Grand potential of free fermions on the bilayer square lattice with two types of bond at T = 1

The infinite bilayer square lattice has sites A and B in each cell (r₁,r₂). With a bare letter meaning cell 0, the bonds of type 1 are the translates of A–A(1,0), A–A(0,1), B–B(1,0) and B–B(0,1); those of type 2 are the translates of A–B. Spinless fermions hop with the one-particle matrix h, whose elements are −2 on type 1 and −1 on type 2, with site energies 2 on A and 0 on B measured from the chemical potential. With Boltzmann's constant 1, bound W = 1/2 − T ln 2 − Ω, where Ω is the grand potential per site.

Bounds are rounded outwards (lower ones down, upper ones up), and the gaps between them come from the printed numbers.

Over h's eigenvalues ε, Ω = ⟨ε⟩/2 − T⟨ln 2cosh(ε/2T)⟩. So W is the mean of g(x) = ln cosh((1/2)√x) over the spectrum of x = h². As a sum of T ln(1 + x/ν²) over Matsubara frequencies ν, g has derivatives of alternating sign. The absolute entries of h map the site weights (2, 1) to (21, 10), at most 21/2 times as much, so x ≤ 441/4.

Summing the squares in a row of hᵏ gives the diagonal of h²ᵏ.
At A, h²: 5×2² + 1² = 21; h⁴: 21² + 8×8² + 8×4² + 2² = 1085; h⁶: 108² + 4×102² + 53² + 4×48² + 16×24² + 8×12² + 4×8² = 75929; h⁸: 1085² + 4×672² + 4×624² + 4×376² + 4×328² + 204² + 8×192² + 16×96² + 12×64² + 4×48² + 4×32² + 4×16² = 6084377.
At B, h²: 4×2² + 1² = 17; h⁴: 17² + 4×8² + 8×4² + 2² = 677; h⁶: 4×78² + 53² + 12×24² + 8×12² + 4×8² + 2² = 35469; h⁸: 677² + 4×432² + 4×328² + 4×280² + 204² + 16×96² + 8×64² + 4×48² + 4×32² + 8×16² = 2185961.

For k = 0, 1, …, the moments mₖ = ⟨xᵏ⟩ begin 1, 19, 881, 55699, 4135169, 338157939, 29438276273, 2673518187443. The means of (441/4 − x)xᵏ begin 365/4, 4855/4, 165725/4, 8022583/4, 470977773/4, 31374546007/4.

A Gauss, Radau or Lobatto rule replaces the spectrum by a few weighted nodes with the same moments up to order K, fixing none, one or both ends of x's range as nodes. The others are the roots of a polynomial that is orthogonal under the weight which vanishes at those ends. The rule integrates a Hermite interpolant of g, whose remainder has one sign, so rules with a node at 0 give lower bounds and the others upper bounds.
K = 1: Lobatto gives (365/441) g(0) + (76/441) g(441/4), so W ≥ 0.785.
   Gauss gives g(19), so W ≤ 1.500.
K = 2: Radau gives (520/881) g(0) + (361/881) g(881/19), so W ≥ 1.111.
   Radau gives 0.9412 g(971/73) + 0.05878 g(441/4) ≈ 1.0882 + 0.2679, so W ≤ 1.357.
K = 3: Lobatto gives 0.5051 g(0) + 0.4672 g(34.13) + 0.02770 g(441/4) ≈ 0 + 1.042 + 0.126, so W ≥ 1.168.
   Gauss, from the roots of 13x² − 974x + 7053, gives 0.814615 g(8.12166) + 0.185385 g(66.8014) ≈ 0.64193 + 0.62915, so W ≤ 1.272.
K = 4: Radau, from the roots of 11755x² − 1229058x + 22529387, gives 0.4232 g(0) + 0.4836 g(23.71) + 0.09320 g(80.85) ≈ 0 + 0.846 + 0.354, so W ≥ 1.200.
   Radau, from the roots of 307655x² − 17697066x + 95707207, gives 0.7358 g(6.043) + 0.2480 g(51.48) + 0.01619 g(441/4) ≈ 0.455 + 0.718 + 0.074, so W ≤ 1.247.
K = 5: Lobatto, from the roots of x² − 83.33x + 1192, gives 0.3733 g(0) + 0.4762 g(18.34) + 0.1397 g(64.99) + 0.01076 g(441/4) ≈ 0 + 0.696 + 0.466 + 0.049, so W ≥ 1.211.
   Gauss, from the roots of 13965x³ − 1858505x² + 56612719x − 216135291, gives 0.6549 g(4.445) + 0.29185 g(38.730) + 0.05323 g(89.91) ≈ 0.3115 + 0.7064 + 0.2155, so W ≤ 1.234.

Gaps are relative to the last row's midpoint, W ≈ 1.22, and some odd K are skipped.
K | W ≥ | W ≤ | gap/W
6 | 1.217 | 1.229 | 0.98%
7 | 1.2202 | 1.2254 | 0.43%
8 | 1.2216 | 1.2243 | 0.22%
10 | 1.22258 | 1.22324 | 0.054%
12 | 1.22280 | 1.22298 | 0.015%
14 | 1.222867 | 1.222912 | 0.0037%
16 | 1.222882 | 1.222895 | 0.0011%
18 | 1.2228870 | 1.2228904 | 0.00028%
20 | 1.22288815 | 1.22288908 | 7.6×10⁻⁵%
These rules and 20 exact moments took 0.2 s. The high-temperature series begins with about 2.3750 − 4.5885 + 19.340 − 108.97 ≈ −91.84, with growing terms. At K = 8, knowing only x ≤ 441/2 gives W ≤ 1.2249, and having no ceiling W ≤ 1.2254, which multiply the gap by 1.2 and 1.4.

The derivatives of ½√x tanh(√x/2T) and of √x alternate too. At K = 20, the first gives the energy −1.156027 ≤ ⟨H − μN⟩ ≤ −1.156014 per site, hence for the entropy s = (⟨H − μN⟩ − Ω)/T, 0.260008 ≤ s ≤ 0.260023. The second gives −1.287 ≤ Ω ≤ −1.262 at T = 0.